Delsarte–Yudin bounds for 84 pure states on ℂP² with the inverse-cube repulsion 1/r³

N = 84 pure states of a system with 3 levels act as classical particles. Unit vectors x and y have the distance r = √(1 − |⟨x,y⟩|²). The energy E sums 1/r³ over all 3486 pairs, and E₀ is its minimum.

Bounds are rounded outwards (lower ones down, upper ones up). Gaps come from the printed bounds.

With t = |⟨x,y⟩|², a pair has f(t) = 1/(1 − t)^(3/2). The zonal polynomials of ℂP² are P₁ = (3t − 1)/2, P₂ = (10t² − 8t + 1)/3, P₃ = (35t³ − 45t² + 15t − 1)/4, P₄ = (126t⁴ − 224t³ + 126t² − 24t + 1)/5, P₅ = (462t⁵ − 1050t⁴ + 840t³ − 280t² + 35t − 1)/6, P₆ = (1716t⁶ − 4752t⁵ + 4950t⁴ − 2400t³ + 540t² − 48t + 1)/7, … By the addition theorem, each structure factor S_k = 1 + (1/42) Σ_pairs P_k(t) is a sum of squares. For h = Σ c_k P_k,
E = 3528 c₀ − 42 h(1) + Σ_pairs (f − h) + 42 Σ_(k≥1) c_k S_k,
so E₀ ≥ 3528 c₀ − 42 h(1) if h ≤ f and c₁, c₂, … ≥ 0.

Where should h touch f? The uniform moments are ⟨t^j⟩ = 1/3, 1/6, 1/10, 1/15, 1/21, 1/28, … If S₁ to S_m vanished, a particle's 83 partners would have Σ t^j = 84⟨t^j⟩ − 1 = 27, 13, 37/5, 23/5, 3, 2, … up to j = m. Rule m, the Gauss or Radau quadrature for these sums, puts w partners at each root t of a polynomial. As f's derivatives are nonnegative, its Hermite interpolant there is an h ≤ f. Each has c_k ≥ 0, and proves E₀ ≥ 42 Σ w f. The last column is the rule's own 1 + Σ w P_(m+1)(t), which no real configuration can make negative. All entries are calculated from the unrounded t and w.
m | polynomial | t (w) | f(t) | lower bound | S_(m+1)
1 | 83t − 27 | 0.325 (83) | 1.804 | 6290 | −14
2 | t(27t − 13) | 0 (26.92), 13/27 (56.08) | 1.000, 2.678 | 7438 | −10
3 | 125t² − 94t + 11 | 0.145 (50.61), 0.607 (32.39) | 1.265, 4.059 | 8211 | −4.5
4 | t(55t² − 50t + 9) | 0 (12.44), 0.247 (47.51), 0.662 (23.05) | 1.000, 1.531, 5.086 | 8500 | −2.2
5 | 70t³ − 75t² + 20t − 1 | 0.065 (25.85), 0.322 (38.07), 0.685 (19.08) | 1.106, 1.792, 5.644 | 8588.2 | 1.4
At m = 6, the rule has a root outside (0, 1). Rule 5 has S₇ = 4.5, S₈ = −1.6, S₉ = 0.16, S₁₀ = 2.0, S₁₁ = 0.72.

For an explicit h of degree 5, round the nodes to 0.05, 0.05, 0.3, 0.3, 0.7, 0.7 (doubled where h is tangent). Calculated unrounded and shown to 4 decimals, f's divided differences are
order 0: 1.08, 1.08, 1.7075, 1.7075, 6.0858, 6.0858
order 1: 1.7052, 2.51, 3.6589, 10.9458, 30.429
order 2: 3.219, 4.5956, 18.2174, 48.708
order 3: 5.5064, 20.9567, 76.2263
order 4: 23.7697, 85.0301
order 5: 94.2469
h = 1.08 + 1.7052(t − 0.05) + 3.219(t − 0.05)² + 5.5064(t − 0.05)²(t − 0.3) + 23.7697(t − 0.05)²(t − 0.3)² + 94.2469(t − 0.05)²(t − 0.3)²(t − 0.7)
= 0.9891 + 2.0266t − 6.4092t² + 49.4213t³ − 108.176t⁴ + 94.2469t⁵
= 2.8148 + 7.1732 P₁ + 9.0743 P₂ + 7.6053 P₃ + 4.2072 P₄ + 1.224 P₅.
Here f − h = (t − 0.05)²(t − 0.3)²(t − 0.7)² f⁽⁶⁾(ξ)/720 ≥ 0, h(1) = 32.0988 and E₀ ≥ 8582.

Rule 5 violates S₈ ≥ 0. Linear programs go further, with h ≤ f proved in interval arithmetic.
degree | k > 5 held at S_k ≈ 0 | nearest shells t (w) with w ≥ 0.01, uncertified | lower bound | next S_k ≤ −0.002 (k ≤ 20) | seconds
8 | 8 | 0.09 (24.73), 0.334 (35.71), 0.686 (18.72) | 8593.1 | S₉ = −1.3 | 0.04
9 | 8, 9 | 0.175 (18.43), 0.357 (29.4), 0.689 (18.24) | 8598.1 | S₁₅ = −0.13 | 0.03
15 | 8, 9, 15 | 0.181 (17.29), 0.358 (29.1), 0.689 (18.23) | 8598.2 | – | 0.04

The best of 1000 numerical descents has, numerically, 2 kinds of site (72 + 12), with t from 0 to 0.732. Its verified energy gives 8598.2 ≤ E₀ ≤ 8626.8. Random positions average 13944, so the correlation energy (the amount that the upper bound saves) is 5317. Relative to the correlation energy, the gap is 44% at degree 1, 22% at 2, 7.8% at 3, 2.4% at 4, 0.73% at 5, 0.63% at 8, 0.54% at 9 and 0.54% at 15.

Of the remaining gap of 28.6, Σ (f − h) supplies 70.2% (all shares are uncertified, and from unrounded values). Here the trial's pairs are assigned to the relaxed optimum's nearest shell in t:
r | partners, relaxed | partners, trial | share of gap
0.558 | 18.2 | 20.57 | 62.7%
0.801 | 29.1 | 24.43 | 4.2%
0.905 | 17.3 | 17.14 | 0.7%
0.947 | 2.25 | 10.29 | under 0.1%
0.979 | 16.1 | 10.57 | 2.6%
The S_k supply 29.8%, with 1.5% from those that the next table leaves out. Forbidding P_k at degree 15 adds the last column to the relative gap. A 0 means zero within the solvers' tolerance.
k | c_k | relaxed S_k | trial S_k | share of gap | loss
1 | 7.11 | 0 | 0 | 0% | 84%
2 | 8.85 | 0 | 0 | 0% | 38%
3 | 7.30 | 0 | 0.0083 | 8.9% | 19%
4 | 4.02 | 0 | 0.0023 | 1.4% | 6.3%
5 | 1.22 | 0 | 0.00077 | 0.1% | 1.6%
6 | 0 | 1.9 | 2.4 | 0% | 0
7 | 0 | 3.0 | 1.8 | 0% | 0
8 | 0.178 | 0 | 0.50 | 13.1% | 0.19%
9 | 0.126 | 0 | 0.26 | 4.8% | 0.096%

No slack term can exceed the gap, so a ground state has every r ≥ 0.27 (by interval bounds on the last f − h; the trial's least is 0.517) and S₁ ≤ 28.6/(42c₁) ≤ 0.096.